A wire network of four cells at flux 1/10 per square

· 1 1 · ·
2 1 1 3 ·
· 1 1 1 1
4 1 · · ·

Equal digits mark the unit squares of one cell, and thin wires follow the cells' outlines. With f = 1/10 flux quanta per square, bound the lowest eigenvalue λ of (−i d/ds − a)², where a is the vector potential along a wire and junctions are Kirchhoff. In a superconductor, λ sets the Little–Parks shift of Tc.

Bounds are rounded outwards (lower ones down, upper ones up). Percentages come from the printed bounds.

From the picture's lower left corner, the junctions are at A(1, 3), B(3, 3), C(1, 2), D(4, 2), E(1, 1), F(1, 0). A ring of length P whose flux is δ from an integer costs at least (2πδ/P)². Share out each wire's kinetic energy among rings:

cells enclosed | wires | P | flux | level | share | share×level ≥
1 | AB AC BD′ CE DF EF | 16 | 9/10 | π²/6400 | 1/6 | 0.00025
2 | AC AC′ | 4 | 1/10 | π²/400 | 1/6 | 0.00411
3 | BD BD′ | 4 | 1/10 | π²/400 | 1/6 | 0.00411
4 | EF EF′ | 4 | 1/10 | π²/400 | 1/6 | 0.00411
1, 2, 3, 4 | AB AC′ BD CE DF EF′ | 20 | 6/5 | π²/2500 | 5/6 | 0.00328

No wire's shares may exceed 1 in all, and each wire collects share×level from every ring through it. The phase θ is for later.

wire | cells beside it | ℓ | θ = 2πf∫x dy | share used | cost per probability
AB | 1 | 4 | −2π/5 | 1 | 0.00025 + 0.00328 = 0.00353
AC | 1, 2 | 1 | −π/5 | 1/3 | 0.00025 + 0.00411 = 0.00436
AC′ | 2 | 3 | 0 | 1 | 0.00411 + 0.00328 = 0.00739
BD | 3 | 2 | −4π/5 | 1 | 0.00411 + 0.00328 = 0.00739
BD′ | 1, 3 | 2 | −3π/5 | 1/3 | 0.00025 + 0.00411 = 0.00436
CE | 1 | 1 | −π/5 | 1 | 0.00025 + 0.00328 = 0.00353
DF | 1 | 7 | −7π/5 | 1 | 0.00025 + 0.00328 = 0.00353
EF | 1, 4 | 1 | −π/5 | 1/3 | 0.00025 + 0.00411 = 0.00436
EF′ | 4 | 3 | 0 | 1 | 0.00411 + 0.00328 = 0.00739

The cheapest wire bounds the whole, so λ ≥ 0.00353, set by AB, CE and DF. From above, London's trial state has constant modulus. If its phase winds (1, 0, 0, 0) times around the cells, its loop currents 2πj obey Kirchhoff's equations, with lengths as resistances and winding − flux as the source:

16j₁ − j₂ − 2j₃ − j₄ = 1 − 9/10
−j₁ + 4j₂ = −1/10
−2j₁ + 4j₃ = −1/10
−j₁ + 4j₄ = −1/10

Thus j = (0, −1, −1, −1)/40, and Σj×(right side) = 3/400. Times 4π², over the total length 24, this gives λ ≤ 0.01234. The windings (2, 0, 0, 0) give the next-lowest value, 0.1258.

Solving on each wire gives an exact count. The levels below k² number Σ⌊kℓ/π⌋ plus the negative pivots of the Hermitian matrix with diagonal Σ cot kℓ and off-diagonals −Σexp(iθ)/sin kℓ.

Here every kℓ is below π, so only the pivots count.

k | pivots, A to F | count
0.1095 | 14.2, 10.7, 10.9, 2.64, 12.8, 0.0045 | 0
0.1096 | 14.2, 10.7, 10.9, 2.64, 12.8, −0.00056 | 1

The count gives 0.011990 ≤ λ ≤ 0.012013. The rings reach 29% of that upper bound, and London's exceeds it by 2.7%.

The three methods at this and other fields:

flux f | rings' bound, best shares | λ | London's bound | windings
1/12 | 0.00616 | 0.0116 to 0.0117 | 0.0118 | (1, 0, 0, 0)
1/10 | 0.00361 | 0.011990 to 0.012013 | 0.0124 | (1, 0, 0, 0)
1/6 | 0.0246 | 0.0447 to 0.0448 | 0.0469 | (2, 0, 0, 0)
1/4 | 0.0354 | 0.0799 to 0.0800 | 0.106 | (2, 0, 0, 0)
1/3 | 0.0167 | 0.0971 to 0.0972 | 0.150 | (3, 0, 0, 0)
5/12 | 0.0209 | 0.111 to 0.112 | 0.218 | (4, 0, 0, 0)
1/2 | 0.0376 | 0.117 to 0.118 | 0.309 | (4, 1, 1, 1)